Quantum free energy of a uniaxial quartic trap at T = 1/2

With ħ and Boltzmann's constant 1, H = (p_x² + p_y² + p_z²)/2 + V on the whole of space, and V = (1/2)x² + (1/2)y² + (x² + y² + z²)². Bound F = −T ln Z, where Z = tr e^(−H/T).

Bounds are rounded outwards (lower ones down, upper ones up), and the gaps between them come from the printed numbers, unless stated otherwise.

Expanded, V = x⁴ + 2x²y² + 2x²z² + y⁴ + 2y²z² + z⁴ + (1/2)x² + (1/2)y².

Take a Gaussian state centred at 0 with covariances [2/9, 0, 0; 0, 2/9, 0; 0, 0, 2/9] in position and [7/6, 0, 0; 0, 7/6, 0; 0, 0, 7/6] in momentum. By Wick, ⟨x⁴⟩ = 4/27, ⟨x²y²⟩ = 4/81, ⟨x²z²⟩ = 4/81, ⟨y⁴⟩ = 4/27, ⟨y²z²⟩ = 4/81, ⟨z⁴⟩ = 4/27, ⟨x²⟩ = 2/9 and ⟨y²⟩ = 2/9, so ⟨H⟩ = 7/4 + 4/27 + 8/81 + 8/81 + 4/27 + 8/81 + 4/27 + 1/9 + 1/9 = 293/108. The covariances' product has eigenvalues (n + ½)² = 7/27, 7/27, 7/27, and those Bose occupations give the entropy S = Σ[(n + 1)ln(n + 1) − n ln n] ≈ 0.1568. Any state has ⟨H⟩ − TS ≥ F (Gibbs–Bogoliubov), so F ≤ 2.6346.

Oscillator states |n,m,l⟩ of frequencies 7/3, 7/3 and 2 have ⟨H⟩ ≈ 0.27551n² + 0.36735nm + 0.42857nl + 0.27551m² + 0.42857ml + 0.37500l² + 2.0544n + 2.0544m + 1.8036l + 2.6501, whose lowest values are 2.650, 4.829, 4.980, 4.980, 7.587, 7.587, 7.677. By Peierls's inequality their Boltzmann factors sum to at most Z, so all those with n, m, l ≤ 9 together give F ≤ 2.6344.

From below, V = 2x² + 2y² + (3/2)z² − 9/16 + P with P = (x² + y² + z² − 3/4)² ≥ 0. Dropping P lowers every level, and leaves a harmonic well with floor −9/16 and ω² = 3, 4, 4. The floor plus Σ T ln(2 sinh(ω/2T)), about −0.56250 + 0.85012 + 0.99076 + 0.99076, gives F ≥ 2.2691.

Another split, picked for its gap in a larger basis, is V = (13/2)x² + (13/2)y² + 6z² − 9 + P with P = (x² + y² + z² − 3)². Now keep P, and let Π project on the harmonic well's states of few quanta. The levels of ΠHΠ bound F from above. Replacing P by the smaller PΠ(ΠPΠ)⁻¹ΠP (Bazley–Fox) bounds it from below, and changes only finitely many harmonic levels, so the rest sum exactly. Gaps are relative to the estimated mean energy above V's minimum, Δ ≈ 2.70.
quanta | states | F ≥ | F ≤ | gap/Δ | time
1 | 4 | 1.734 | 3.088 | 50% | <0.01 s
2 | 10 | 2.571 | 2.633 | 2.3% | 0.01 s
3 | 20 | 2.598 | 2.621 | 0.85% | 0.02 s
4 | 35 | 2.60356 | 2.60456 | 0.037% | 0.03 s
6 | 84 | 2.60367 | 2.60385 | 0.0067% | 0.06 s
8 | 165 | 2.6036911 | 2.6036974 | 0.00023% | 0.2 s
11 | 364 | 2.6036917 | 2.6036924 | 2.6×10⁻⁵% | 0.8 s
With 20 states the first levels lie in [2.61, 2.64], [4.67, 4.70], [4.88, 4.90], [4.88, 4.90], [6.83, 7.65], [6.94, 7.74], [6.94, 7.74]. With the first split, 84 states would leave an unrounded gap of 0.061% of Δ. That split's harmonic bound beats the first row's lower bound.

These are the bounds on F over a range of temperatures, with each simple method's parameters chosen anew.
T | harmonic: F ≥ | 364 states | Gaussian: F ≤ | Peierls: F ≤
1 | 1.864 | [2.289, 2.290] | 2.346 | 2.342
1/2 | 2.269 | [2.603, 2.604] | 2.635 | 2.635
1/4 | 2.303 | [2.622, 2.623] | 2.651 | 2.650
1/8 | 2.303 | [2.622, 2.623] | 2.651 | 2.648